Ground-state bootstrap of a soft mode with two components

On the whole of ℝ², with ħ = 1, H = ½(p_x² + p_y²) + V and
  V = −0.25(x² + y²) + 0.1(x² + y²)² + 2x²y² + 0.5(x² + y²)³.
Bound the ground energy E₀ on both sides.

Bounds, including derived ones, are rounded outwards (lower ones down, upper ones up). Widths and growth factors come from the printed numbers, and keep two significant digits.

Expanded, V = 0.5x⁶ + 1.5x⁴y² + 1.5x²y⁴ + 0.5y⁶ + 0.1x⁴ + 2.2x²y² + 0.1y⁴ − 0.25x² − 0.25y². The ground state is invariant under y → −y, x → −x and (x, y) → (y, x). The partial derivatives of V are
  V_x = 3x⁵ + 6x³y² + 3xy⁴ + 0.4x³ + 4.4xy² − 0.5x
  V_y = 3x⁴y + 6x²y³ + 3y⁵ + 4.4x²y + 0.4y³ − 0.5y
Stationarity, ⟨[H, O]⟩ = 0, gives
  O = xp_x: ⟨p_x²⟩ = 3⟨x⁶⟩ + 6⟨x⁴y²⟩ + 3⟨x²y⁴⟩ + 0.4⟨x⁴⟩ + 4.4⟨x²y²⟩ − 0.5⟨x²⟩
So E₀ = ⟨ε⟩, with ε = 2x⁶ + 6x⁴y² + 6x²y⁴ + 2y⁶ + 0.3x⁴ + 6.6x²y² + 0.3y⁴ − 0.5x² − 0.5y².

Every state has ⟨O†O⟩ ≥ 0, and the ground state also has ⟨O†[H, O]⟩ ≥ 0, as O cannot lower its energy. For O = ∂_x + W, with a polynomial W, these are ⟨P⟩ ≥ 0 and ⟨N⟩ ≥ 0, where
  P = xV_x + W² − W_x, N = ½V_xx − 2WV_x + 0.5|∇W|², and likewise in the other variables.

From below:
  O = ∂_x + 1.3x + 0.6x³ + 1.1xy²: P₁ = 3.36x⁶ + 7.32x⁴y² + 4.21x²y⁴ + 1.96x⁴ + 7.26x²y² − 0.61x² − 1.1y² − 1.3
  O = ∂_y + 1.3y + 1.1x²y + 0.6y³: P₂ = 4.21x⁴y² + 7.32x²y⁴ + 3.36y⁶ + 7.26x²y² + 1.96y⁴ − 1.1x² − 0.61y² − 1.3
  ε − 0.49P₁ − 0.49P₂ = 0.3536x⁶ + 0.3503x⁴y² + 0.3503x²y⁴ + 0.3536y⁶ − 0.6604x⁴ − 0.5148x²y² − 0.6604y⁴ + 0.3379x² + 0.3379y² + 1.274
This equals 1.274 + Σ vᵀGv, where the positive pivots of G's Gaussian elimination show that it is a sum of squares:
  v = (xy², x³, x), G = [0.1603, 0.09515, −0.1274; 0.09515, 0.3536, −0.3302; −0.1274, −0.3302, 0.3379], pivots ≈ 0.16, 0.30, 0.019
  v = (y³, x²y, y), G = [0.3536, 0.095, −0.3302; 0.095, 0.16, −0.13; −0.3302, −0.13, 0.3379], pivots ≈ 0.35, 0.13, 0.017
Hence E₀ ≥ 1.274.

From above:
  O = ∂_x + 3.6x: N₃ = −21.6x⁶ − 43.2x⁴y² − 21.6x²y⁴ + 4.62x⁴ − 22.68x²y² + 1.5y⁴ + 4.2x² + 2.2y² + 6.23
  O = ∂_y + 3.6y: N₄ = −21.6x⁴y² − 43.2x²y⁴ − 21.6y⁶ + 1.5x⁴ − 22.68x²y² + 4.62y⁴ + 2.2x² + 4.2y² + 6.23
  −ε − 0.13N₃ − 0.13N₄ = 0.808x⁶ + 2.424x⁴y² + 2.424x²y⁴ + 0.808y⁶ − 1.0956x⁴ − 0.7032x²y² − 1.0956y⁴ − 0.332x² − 0.332y² − 1.6198
This equals −2.28 + Σ vᵀGv:
  v = (y², x², 1), G = [0.5824, 0.5804, −0.6035; 0.5804, 0.5824, −0.6035; −0.6035, −0.6035, 0.6602], pivots ≈ 0.58, 0.0040, 0.034
  v = (xy², x³, x), G = [1.536, 0.442, −0.466; 0.442, 0.808, −0.839; −0.466, −0.839, 0.875], pivots ≈ 1.5, 0.68, 0.0038
  v = (y³, x²y, y), G = [0.808, 0.444, −0.839; 0.444, 1.54, −0.466; −0.839, −0.466, 0.875], pivots ≈ 0.81, 1.3, 0.0038
Hence E₀ ≤ 2.28.

Give weight 1 to x and y and weight 3 to each momentum. Both conditions, for all O up to a total weight, and stationarity, for products of two such O, form a semidefinite program in the moments. Its least and greatest ⟨H⟩ bound E₀, and its duals are checked exactly. The width between the bounds is relative to the zero-point energy, E₀ − min V ≈ 1.39.

constraints | free moments | lower | upper | width | seconds
⟨V⟩ with position moments only | 5 | −0.0539 | none | — | 0.03
weight 3, without ⟨O†[H, O]⟩ ≥ 0 | 5 | 1.292 | none | — | 0.03
weight 3 (12 operators) | 7 | 1.292 | 1.88 | 0.42 | 0.05
weight 4 (21 operators) | 12 | 1.317 | 1.3502 | 0.024 | 0.09
weight 5 (33 operators) | 18 | 1.3389 | 1.34114 | 0.0016 | 0.1
weight 6 (51 operators) | 24 | 1.340098 | 1.340177 | 5.7×10⁻⁵ | 0.2
weight 7 (75 operators) | 33 | 1.34013543 | 1.34013556 | 9.4×10⁻⁸ | 0.5

Trial states give E₀ ≤ 1.369 (Hartree product) and E₀ ≤ 1.34013549 (44 oscillator states a variable). The bootstrap's upper bound passes the first at weight 4.

With constraints left out at weight 5, each bound's distance from the opposite end of the best interval, [1.34013543, 1.34013549], grows by the factor in brackets:

restriction | lower | upper
momenta appear in no product | 1.3346 (×4.5) | 1.77 (×430)
no O above weight 3 mixes variables | 1.3345 (×4.6) | 1.54 (×200)
⟨O†O⟩ only without momenta | 0.75 (×480) | 1.49 (×150)
⟨O†[H, O]⟩ ≥ 0 only to weight 4, stationarity kept | 1.3389 (×1.0) | 1.3490 (×8.8)
⟨O†O⟩ only to weight 4 | 1.320 (×16) | 1.3483 (×8.1)

The same constraints bound other means. The further columns are uncertified.

mean of | certified at weight 5 | a loose optimum at weight 3, without ⟨O†[H, O]⟩ ≥ 0 | Hartree product state
x² | [0.2540, 0.2551] | 0.2558 | 0.25
x²y² | [0.05450, 0.05520] | 0.056 | 0.060
x⁴ | [0.1744, 0.1756] | 0.2003 | 0.16
p_x² | [1.0288, 1.0306] | 0.99 | 1.05

The loose optimum has ⟨x⁴⟩/⟨x²⟩² = 3.06, while the true ratio is in [2.679, 2.722]. The covariance of x² and y² is in [−0.0106, −0.0093], so they are anticorrelated. The variance of x is at least 0.254, so the dipole sum rule makes its polarizability at least 4 × 0.254² ≥ 0.258.